At which order in the interaction does each density-matrix bound fail? Formyl chloride (CHOCl), (6e, 6o)

The model geometry is planar Cs, with these bond lengths in Å: C–Cl 1.77; C–O 1.18; C–H 1.11. Angles: O–C–Cl 124°, H–C–Cl 110°. H is the Coulomb Hamiltonian of 6 electrons in the 6 active orbitals of a ¹A′ CASSCF/cc-pVDZ solution, with 13 inner orbitals (11 a′, 2 a″) kept full. The orbitals listed are the canonical Hartree–Fock orbitals of this H. This finite model is defined by its integrals in double precision, and its lower bounds say nothing about the continuum.

Orbitals (Cs labels; main atomic weights):
1 (a′): σ(C–O); O 2p 61%, C 2p 19%
2 (a′): σ(C–Cl); Cl 3p 57%, C 2p 31%
3 (a″): π(C–O); O 2p 65%, C 2p 34%
4 (a″): π*(C–O); C 2p 60%, O 2p 33%
5 (a′): σ*(C–Cl); Cl 3p 33%, C 2p 30%, C 2s 19%
6 (a′): σ*(C–O); C 2p 34%, O 2p 22%, C 2s 16%, non-valence 13%

The determinant Φ with occupations |222000⟩ lies at −572.8114 hartree. E is H's lowest singlet eigenvalue, in millihartree (mEh) from there, and −E will be called the correlation energy. Now let F be Φ's Fock operator and H(λ) = F + λ(H − F), with integrals again in double precision. E(λ) is its lowest singlet eigenvalue minus ⟨Φ|H(λ)|Φ⟩. How do the lower bounds on E(λ)/λ² depend on λ?

Energy bounds are rounded outwards (lower ones down, upper ones up). The gaps and percentages that follow come from the printed numbers.

⟨H⟩ is linear in the one- and two-electron density matrices (the moments), so its minimum under conditions that every state obeys is a lower bound, here certified in interval arithmetic. The minimizing moments are called the optimum. With annihilators a, occupations n = a†a and their total N, ⟨B†B⟩ ≥ 0 for any linear combination B of monomials aa (D), a†a† (Q) or a†a (G). For aaa (T1) or a†aa (T2), the three-electron terms cancel in ⟨B†B + BB†⟩ ≥ 0. The moments are spin-invariant, and obey the sum rules ⟨X(N − 6)⟩ = ⟨XS_z⟩ = 0 for X = 1 or a†a.

The orbital energies are −984, −703, −578, 286, 347, 1069 mEh. As λ → 0, E/λ² tends to the MP2 energy. In it, moving electrons i,j → a,b gives −c(x² + y² − xy)/Δ, with the repulsion integrals x = (i,a|j,b) and y = (i,b|j,a), the rise Δ in orbital energies, and c = 1, 2 or 4 orderings of the indices. The largest terms are:
1,3 → 4,6: (1,4|3,6) = 25 and (1,6|3,4) = 139, so −4×(25² + 139² − 25×139)/2917 = −22.6
3,3 → 4,4: (3,4|3,4) = 184, so −184²/1728 = −19.6
2,2 → 5,5: (2,5|2,5) = 137, so −137²/2100 = −8.9
1,1 → 6,6: (1,6|1,6) = 172, so −172²/4106 = −7.2
2,3 → 4,6: (2,4|3,6) = 1 and (2,6|3,4) = 51, so −4×(1² + 51² − 1×51)/2636 = −3.9
1,3 → 4,5: (1,4|3,5) = −11 and (1,5|3,4) = −44, so −4×(11² + 44² − 11×44)/2195 = −2.9
1,2 → 5,6: (1,5|2,6) = −12 and (1,6|2,5) = 29, so −4×(12² + 29² + 12×29)/3103 = −1.7
From unrounded integrals, all terms add up to −74.08 (uncertified).

Bounds on E/λ², from above by the numerically exact full-CI state Ψ, with each gap as a share of that correlation energy. Pauli caps each spin orbital at one electron, and – was not solved.
λ | weight of Φ | upper | D+Pauli | DQ | DG | DQG | DQG+T1 | DQG+T1+T2
1/32 | 0.99997 | −74.4623 | −24777 (33175%) | −286 (284%) | −77.85 (4.5%) | −76.032 (2.1%) | −74.5947 (0.18%) | –
1/16 | 0.99988 | −74.8491 | −12759 (16946%) | −287 (283%) | −78.28 (4.6%) | −76.447 (2.1%) | −74.9826 (0.18%) | –
1/8 | 0.9995 | −75.6438 | −6766 (8845%) | −290 (283%) | −79.16 (4.6%) | −77.309 (2.2%) | −75.7853 (0.19%) | −75.6445 (0.00093%)
1/4 | 0.9979 | −77.3242 | −3792 (4804%) | −295 (282%) | −81.04 (4.8%) | −79.167 (2.4%) | −77.5067 (0.24%) | −77.3281 (0.0050%)
1/2 | 0.9904 | −81.1174 | −2328 (2770%) | −309 (281%) | −85.44 (5.3%) | −83.50 (2.9%) | −81.494 (0.46%) | −81.1430 (0.032%)
1 | 0.949 | −91.3051 | −1627 (1682%) | −354 (288%) | −97.74 (7.0%) | −95.89 (5.0%) | −92.576 (1.4%) | −91.5000 (0.21%)
2 | 0.443 | −143.561 | −1200 (736%) | −700 (388%) | −155.30 (8.2%) | −152.82 (6.4%) | −146.75 (2.2%) | −144.398 (0.58%)
−1/2 | 0.9934 | −68.7722 | −2651 (3755%) | −274 (298%) | −71.91 (4.6%) | −70.340 (2.3%) | −69.127 (0.52%) | −68.7786 (0.0093%)
−1 | 0.977 | −64.5707 | −1735 (2587%) | −269 (317%) | −67.89 (5.1%) | −66.521 (3.0%) | −65.435 (1.3%) | −64.6040 (0.052%)
seconds at λ = 1 | – | – | 0.02 | 0.02 | 0.03 | 0.04 | 0.08 | 0.4

If a gap in E goes as λᵖ, then doubling λ multiplies the gap in E/λ² by 2ᵖ⁻².
conditions | λ | p
D+Pauli | 1/32 to 1/16 | 2 + log₂(12684.1509/24702.5377) = 1.0
DQ | 1/32 to 1/16 | 2 + log₂(212.1509/211.5377) = 2.0
DG | 1/32 to 1/16 | 2 + log₂(3.4309/3.3877) = 2.0
DQG | 1/32 to 1/16 | 2 + log₂(1.5979/1.5697) = 2.0
DQG+T1 | 1/32 to 1/16 | 2 + log₂(0.1335/0.1324) = 2.0
DQG+T1+T2 | 1/4 to 1/2 | 2 + log₂(0.0256/0.0039) = 4.7
To judge by these couplings: D+Pauli fails already at first order; DQ, DG, DQG and DQG+T1 get the second-order (MP2) term wrong; DQG+T1+T2 has an error that falls much faster than λ².

An eigenvalue is the least value of a condition's mean square over B with coefficients of norm 1. These are uncertified, like the moments below (– if above −10⁻⁵).
λ | 1/8 | 1/4 | 1/2 | 1 | 2 | −1/2 | −1
G at the DQ optimum | −0.012 | −0.049 | −0.20 | −0.75 | −2.0 | −0.13 | −0.37
T1 at the DQG optimum | −0.00004 | −0.00016 | −0.00066 | −0.0041 | −0.033 | −0.00048 | −0.0014
T2 at the DQG optimum | −0.00006 | −0.00025 | −0.0011 | −0.0055 | −0.056 | −0.00090 | −0.0027

At λ = 1/4, the DQ optimum violates G, for example on orbitals 2 [σ(C–Cl)] and 5 [σ*(C–Cl)]. Take B₁ = a†₅↓a₂↓ and B₂ = a†₂↑a₅↑.
rounded mean of | Ψ | DQ
B₁†B₁ = n₂↓(1−n₅↓) = n₂↓ − n₂↓n₅↓ | 0.9995 | 0.9964
B₂†B₂ = (1−n₂↑)n₅↑ = n₅↑ − n₂↑n₅↑ | 0.0004 | 0.0012
B₁†B₂ = a†₂↓a₅↓a†₂↑a₅↑ = a†₂↑a†₂↓a₅↓a₅↑ | −0.0177 | −0.0579
In the last column the cross term's size exceeds the Cauchy–Schwarz limit √(0.9964×0.0012) = 0.0346. For B = B₁ + 12B₂, ⟨B†B⟩ = 0.9964 + 144×0.0012 − 24×0.0579 = −0.2204, against 0.6323 in Ψ.

At λ = 1/4, the DQG optimum violates T1, for example on orbitals 1 [σ(C–O)], 2 [σ(C–Cl)], 5 [σ*(C–Cl)] and 6 [σ*(C–O)]. Take B₁ = a₆↑a₅↓a₂↑ and B₂ = a₆↑a₅↓a₁↑ (braces are anticommutators).
rounded mean of | Ψ | DQG
{B₁†, B₁} = n₂↑n₅↓n₆↑ + (1−n₂↑)(1−n₅↓)(1−n₆↑) = 1 − n₂↑ − n₅↓ − n₆↑ + n₂↑n₅↓ + n₂↑n₆↑ + n₅↓n₆↑ | 0.00005 | 0.00002
{B₂†, B₂} = n₁↑n₅↓n₆↑ + (1−n₁↑)(1−n₅↓)(1−n₆↑) | 0.00008 | 0.00001
{B₁†, B₂} = [n₅↓n₆↑ − (1−n₅↓)(1−n₆↑)]a†₂↑a₁↑ = −(1 − n₅↓ − n₆↑)a†₂↑a₁↑ | −0.00005 | −0.00007
In the last column the cross term's size exceeds the Cauchy–Schwarz limit √(0.00002×0.00001) = 0.00001. For B = B₁ + B₂, ⟨B†B + BB†⟩ = 0.00002 + 0.00001 − 2×0.00007 = −0.00011, against 0.00003 in Ψ.

At λ = 1/4, the DQG optimum violates T2, for example on orbitals 3 [π(C–O)], 4 [π*(C–O)] and 5 [σ*(C–Cl)]. For B = a†₅↓a₄↑a₃↑, {B†, B} = n₃↑n₄↑(1−n₅↓) + (1−n₃↑)(1−n₄↑)n₅↓ = n₅↓ + n₃↑n₄↑ − n₃↑n₅↓ − n₄↑n₅↓ has the mean 0.00002 in Ψ, but −0.00006 in that optimum.

At λ = 2, the DQ optimum violates G, for example on orbitals 3 [π(C–O)] and 4 [π*(C–O)]. For B = a†₃↑a₄↑, B†B = (1−n₃↑)n₄↑ = n₄↑ − n₃↑n₄↑ has the mean 0.324 in Ψ, but −0.500 in that optimum.

At λ = −1, the DG optimum violates Q, for example on orbitals 2 [σ(C–Cl)], 3 [π(C–O)] and 4 [π*(C–O)]. Take B₁ = a†₄↑a†₄↓, B₂ = a†₃↑a†₃↓ and B₃ = a†₂↑a†₂↓.
rounded mean of | Ψ | DG
B₁†B₁ = (1−n₄↑)(1−n₄↓) = 1 − n₄↑ − n₄↓ + n₄↑n₄↓ | 0.9825 | 0.9826
B₂†B₂ = (1−n₃↑)(1−n₃↓) = 1 − n₃↑ − n₃↓ + n₃↑n₃↓ | 0.0073 | 0.0078
B₃†B₃ = (1−n₂↑)(1−n₂↓) = 1 − n₂↑ − n₂↓ + n₂↑n₂↓ | 0.0027 | 0.0030
B₁†B₂ = a₄↓a₄↑a†₃↑a†₃↓ = a†₃↑a†₃↓a₄↓a₄↑ | 0.0836 | 0.0890
B₁†B₃ = a₄↓a₄↑a†₂↑a†₂↓ = a†₂↑a†₂↓a₄↓a₄↑ | 0.0068 | 0.0181
B₂†B₃ = a₃↓a₃↑a†₂↑a†₂↓ = a†₂↑a†₂↓a₃↓a₃↑ | 0.0009 | −0.0009
For B = B₁ − 8B₂ − 5B₃, the last column gives ⟨B†B⟩ = 0.9826 + 64×0.0078 + 25×0.0030 − 16×0.0890 − 10×0.0181 − 80×0.0009 = −0.1202, against 0.1836 in Ψ.

The DQ gap is 41 times the DG gap with repulsion (λ = 1), and 62 times it with attraction (λ = −1).